Frustrating spins 1/2 on a centred cube

All 9 sites have spin s = 1/2. H = Σ J Sᵢ·Sⱼ over 20 bonds:
J = 2 on 2–3, 2–9, 3–4, 3–8, 4–9, 8–9
J = 1 on 1–6, 1–9, 5–6, 5–9, 6–7, 7–9
J = x on 1–2, 1–4, 2–7, 3–9, 4–5, 5–8, 6–9, 7–8
As x rises from 0, bound the first point x* at which the ground state's total spin changes.

Bounds are rounded outwards (lower ones down, upper ones up), and the intercepts and slopes of the states' lines are rounded up. Percentages come from the printed bounds.

Write H = A + xB. For x ≤ 0, Lieb–Mattis applies to the sublattices {1,2,4,5,7,8} and {3,6,9}, of spins 6×1/2 = 3 and 3×1/2 = 3/2, so S = 3/2. Let E be the lowest energy with S = 3/2, and F that of the other 4 sectors. Certified diagonalization (<0.1 s) gives, at x = 0:
S | multiplets | energy ≥ | slope ⟨B⟩ ≤
1/2 | 42 | −6.027 | −0.751
3/2 | 48 | −6.720 | 1.531
5/2 | 27 | −4.795 | 1.415
7/2 | 8 | −1.277 | 1.474
9/2 | 1 | 4.499 | 2.001

Split B into solvable pieces, with S(…) summing spins:
  S₂·S(1,7) ≥ −(1/2)×(1 + 1) = −1; likewise S₄·S(1,5) and S₈·S(5,7)
  S₉·S(3,6) ≥ −(1/2)×(1 + 1) = −1
So B ≥ −3×1 − 1 = −4. By Weyl, F ≥ −6.027 − 4x while E's state at x = 0 gives E ≤ −6.719 + 1.531x, so x* ≥ 0.692/5.531 ≥ 0.125.

E and F are concave, so they lie above their chords and below their states' lines ⟨A⟩ + x⟨B⟩. The spin holds while one of E's lines is under F's chords, and has changed once one of F's lines is under E's chords. A coarse scan first finds the spin changed at x = 0.5, so start there.
x = 0.5: E ≥ −6.077 with line −6.537 + 0.923x, and F ≥ −6.512 (S = 1/2) with line −5.902 − 1.217x.
  −6.719 + 1.531x minus F's chord is −0.692 at 0 and 0.5585 at 0.5, so x* ≥ 0.5×0.692/1.2505 ≥ 0.276.
  −5.902 − 1.217x minus E's chord is 0.818 at 0 and −0.4335 at 0.5, so x* ≤ 0.5×0.818/1.2515 ≤ 0.327.
x = 0.3: E ≥ −6.297 with line −6.673 + 1.257x, and F ≥ −6.289 (S = 1/2) with line −5.985 − 1.009x.
  [0, 0.3] is safe: at worst, at 0.3, −6.295 < −6.289.
  −6.673 + 1.257x minus F's chord is −0.0069 at 0.3 and 0.4675 at 0.5, so x* ≥ 0.3 + 0.2×0.0069/0.4744 ≥ 0.3029.
  −5.985 − 1.009x minus E's chord is 0.0093 at 0.3 and −0.4125 at 0.5, so x* ≤ 0.3 + 0.2×0.0093/0.4218 ≤ 0.3045.
x = 0.305: E ≥ −6.2907 with line −6.672 + 1.2505x, and F ≥ −6.2938 (S = 1/2) with line −5.9842 − 1.0146x.
  −6.672 + 1.2505x minus F's chord is −0.00785 at 0.3 and 0.0032025 at 0.305, so x* ≥ 0.3 + 0.005×0.00785/0.0110525 ≥ 0.3035.
  −5.9842 − 1.0146x minus E's chord is 0.00842 at 0.3 and −0.002953 at 0.305, so x* ≤ 0.3 + 0.005×0.00842/0.011373 ≤ 0.3038.

So 0.3035 ≤ x* ≤ 0.3038. The width is 0.099% of the lower end, and Weyl's bound reached 41% of that end. To first order in x, S = 1/2 would cross at (−6.027 + 6.72)/(1.531 + 0.751) ≈ 0.304. Classical spins start to cant near 0.302. Further diagonalization finds a ground state with S = 1/2 at x = 0.305, 0.5, 1, 1.5, 2, 3, 5 and 10.